Ground-state bootstrap of two capacitively coupled Josephson junctions

Superconducting islands 1 and 2 and the ground, 0, are joined by the junctions 1–0 and 1–2. A junction of the default area, 1, has capacitance C and Josephson energy 6, in units of e²/2C. A further capacitance C joins each of 1–0 and 2–0. H = 4nᵀc⁻¹n + V, where c is the capacitance matrix in units of C, nⱼ = −i ∂/∂φⱼ counts Cooper pairs, with no cut-off, and
  V = −6 cos φ₁ − 6 cos(φ₁ − φ₂).
Bound the ground energy E₀ on both sides.

Bounds, including derived ones, are rounded outwards (lower ones down, upper ones up). Gaps and growth factors come from the printed numbers.

Here c = [3, −1; −1, 2], so the charging energy is 1.6n₁² + 1.6n₁n₂ + 2.4n₂². The ground state is invariant under (φ₁, φ₂) → (−φ₁, −φ₂). For an angle θ, write i[H, θ] = 2κm with [θ, m] = i, and V′ = i[m, V]. The stationarity of m sin tθ is the recursion 2κt⟨m cos tθ m⟩ = ⟨V′ sin tθ⟩ − ½κt³⟨cos tθ⟩. For instance, at t = 1:
  θ = φ₁: κ = 1.6, m = n₁ + 0.5n₂, V′ = 6 sin φ₁ + 3 sin(φ₁ − φ₂)
    ⟨m cos θ m⟩ = (30 − 8⟨cos φ₁⟩ + 15⟨cos φ₂⟩ − 30⟨cos 2φ₁⟩ − 15⟨cos(2φ₁ − φ₂)⟩)/32
  θ = φ₁ − φ₂: κ = 2.4, m = (n₁ − 2n₂)/3, V′ = 2 sin φ₁ + 6 sin(φ₁ − φ₂)
    ⟨m cos θ m⟩ = (15 + 5⟨cos φ₂⟩ − 6⟨cos(φ₁ − φ₂)⟩ − 5⟨cos(2φ₁ − φ₂)⟩ − 15⟨cos(2φ₁ − 2φ₂)⟩)/24

For a real periodic F, H is the local energy ε = (H exp F)/exp F plus a positive form in the operators ∂ⱼ − ∂ⱼF. Take
  F = cos φ₁ + 0.9 cos(φ₁ − φ₂)
  ∂₁F = −sin φ₁ − 0.9 sin(φ₁ − φ₂)
  ∂₂F = 0.9 sin(φ₁ − φ₂)
  ε = −1.772 − 4.4 cos φ₁ − 0.72 cos φ₂ + 0.8 cos 2φ₁ − 3.84 cos(φ₁ − φ₂) + 0.72 cos(2φ₁ − φ₂) + 0.972 cos(2φ₁ − 2φ₂)
A sum of squares proves ε ≥ −8.42, so E₀ ≥ −8.42. With more harmonics,
  F = 1.47 cos φ₁ + 0.22 cos φ₂ − 0.08 cos 2φ₁ + 1.1 cos(φ₁ − φ₂) − 0.02 cos(2φ₁ − φ₂) − 0.06 cos(2φ₁ − 2φ₂)
  ε = −3.27768 − 3.58848 cos φ₁ − 0.78096 cos φ₂ + 1.22024 cos 2φ₁ + 0.39952 cos(φ₁ + φ₂) − 3.23136 cos(φ₁ − φ₂) + 0.04272 cos 2φ₂ − 0.37632 cos 3φ₁ − 0.02816 cos(2φ₁ + φ₂) + 1.252 cos(2φ₁ − φ₂) + 0.52832 cos(φ₁ − 2φ₂) + 0.02048 cos 4φ₁ − 0.21136 cos(3φ₁ − φ₂) + 0.87248 cos(2φ₁ − 2φ₂) + 0.00768 cos(4φ₁ − φ₂) − 0.21152 cos(3φ₁ − 2φ₂) − 0.04224 cos(2φ₁ − 3φ₂) + 0.01648 cos(4φ₁ − 2φ₂) − 0.3168 cos(3φ₁ − 3φ₂) + 0.00768 cos(4φ₁ − 3φ₂) + 0.01728 cos(4φ₁ − 4φ₂)
Now ε ≥ −7.71, so E₀ ≥ −7.71.

At level L, an operator O combines products of up to L of V's exponentials, and of up to L − 1 with one nⱼ. Every state has ⟨O†O⟩ ≥ 0, and the ground state is stationary and has ⟨O†[H, O]⟩ ≥ 0 too. The least and greatest ⟨H⟩ that they allow bound E₀, by exactly checked semidefinite duals. The gap is from the lower bound to the best trial energy, relative to the zero-point energy, E₀ − min V ≈ 4.51.

L | operators | lower, from ⟨O†O⟩ alone | lower | upper | gap | seconds
1 | 7 | −7.93 | −7.85 | none | 0.080 | 0.07
2 | 23 | −7.519 | −7.4960 | −6.42 | 0.0018 | 0.2
3 | 51 | −7.4937 | −7.48800 | −7.407 | 6.5×10⁻⁵ | 1
4 | 91 | −7.4896 | −7.487728 | −7.456 | 4.2×10⁻⁶ | 9

Trial states give E₀ ≤ −6.67 (a product state) and E₀ ≤ −7.487709 (all |nⱼ| ≤ 15). With constraints left out at level 2:

restriction | lower | distance from the best trial energy grows by
no exponential multiplies an nⱼ | −7.570 | ×9.9
only multiples of one term's angle | −7.4968 | ×1.1
no product of two exponentials | −7.535 | ×5.7
no new operator uses φ₁ | −7.64 | ×18
no new operator uses φ₁ − φ₂ | −7.69 | ×24

The constraints bound other means too. The last two columns are uncertified.

mean of | certified at level 2, with ⟨H⟩ ≤ the trial energy | an optimum of ⟨O†O⟩ ≥ 0 at level 1 | product state
cos φ₁ | [0.8185, 0.8230] | 0.82 | 0.86
cos(φ₁ − φ₂) | [0.7746, 0.7824] | 0.78 | 0.65
n₁² | [0.929, 0.946] | 0.76 | 0.84
n₁n₂ | [−0.405, −0.389] | −0.31 | 0 within 10⁻⁴
n₂² | [0.509, 0.533] | 0.41 | 0.44

O = −sin φ₁ + 0.6 sin(φ₁ − φ₂) has zero mean, ⟨O[H, O]⟩ ≤ 1.148 and ⟨O²⟩ ≥ 0.309, so E₁ − E₀ ≤ 3.716 (diagonalization gives 3.272). The harmonic approximation min V + ½Σω, with min V ≈ −12 and ω ≈ 3.64, 5.89, gives −7.235, which is provably too high.